The mixture A₂B in a one-dimensional trap, with Gaussian forces

Two bosons A of mass 6 and one particle B of mass 1 move in ℝ, each with p²/2m + ½mx² (ħ = ω = 1). A pair at distance r has V = exp(−r²) for AA and V = exp(−r²) for AB. E is the ground-state energy.

Bounds, including those on the pairs' levels, are rounded outwards (lower ones down, upper ones up). The gap and its percentage come from the printed numbers.

The total mass is 12 + 1 = 13. Post's identity makes H − 1/2 a sum of pair terms ½wp² + ½kr² + V, with k = mm′/13 and w = (m + m′)²/(13mm′). Bazley's projection certifies their levels.
pair | number | k | w | √(wk) | first order | level ≥
AA | 1 | 36/13 | 4/13 | 0.92308 | 0.4615 + 0.8660 | 1.3120
AB | 2 | 6/13 | 49/78 | 0.53846 | 0.2692 + 0.6794 | 0.8554
So E ≥ 0.5 + 1.3120 + 2 × 0.8554 = 3.5228.

The internal kinetic energy of A₂ can be reshared, since any normalized mix of pᵢ − P/N, pⱼ − P′/N′ and two species' relative momentum is conjugate to r, with P and P′ their total momenta. A share s from N bosons of total mass M gives like pairs w = 4s/M, and n unlike pairs √w = Σ√(s(N − 1)²/Mn) + √((M + M′)²/13MM′n). A gives 0.945 (was 12/13) to AA and 0.055 (was 1/13) to AB (70 ms to optimize).
pair | w, rounded down | √(wk) | first order | level ≥
AA | 0.945 × 1/3 ≥ 0.31500 | 0.9340 | 0.4670 + 0.8648 | 1.3161
AB | [√(0.055 × 1/24) + √(13/24)]² ≥ 0.61442 | 0.5325 | 0.2663 + 0.6814 | 0.8535
Now E ≥ 0.5 + 1.3161 + 2 × 0.8535 = 3.5231.

From above take exp(−½Σar²), with a = 2.1 for AA and 0.23 for AB. A pair has ⟨r²⟩ = (1/2)R and ⟨exp(−r²)⟩ = (1 + R)^(−1/2), where R is its resistance in a network of conductances a. Modes within A have stiffness 2 × 2.1 + 1 × 0.23 = 4.43. Energies are rounded up.
pair | R | (1/4)a(1/m + 1/m′) | (1/4)kR | ⟨V⟩ | all such pairs
AA | 2/4.43 ≈ 0.4515 | 0.1750 | 0.3126 | 0.8301 | 1.3177
AB | (1/2)/4.43 + 1/0.4600 ≈ 2.287 | 0.0671 | 0.2639 | 0.5516 | 1.7652
With the centre of mass, E ≤ 3.5829.

So 3.5231 ≤ E ≤ 3.5829. The gap 0.0598 is 3.1% of the trial state's Σ|⟨V⟩| = 1.93, and resharing gained little. Gaussians of the unrounded widths overshoot the reshared levels by totals of 0.0010 for AA and 0.0584 for AB, leaving 0.0004 for the trial state's extra kinetic energy and rounding.

Changing only AB gives:
V for AB | A's share to AB | Post | reshared | upper
−exp(−r²) | 0.3 | 0.883 | 0.902 | 0.908
0.5 exp(−r²) | 0.068 | 2.989 | 2.989 | 2.999
2 exp(−r²) | 0.16 | 4.210 | 4.214 | 4.601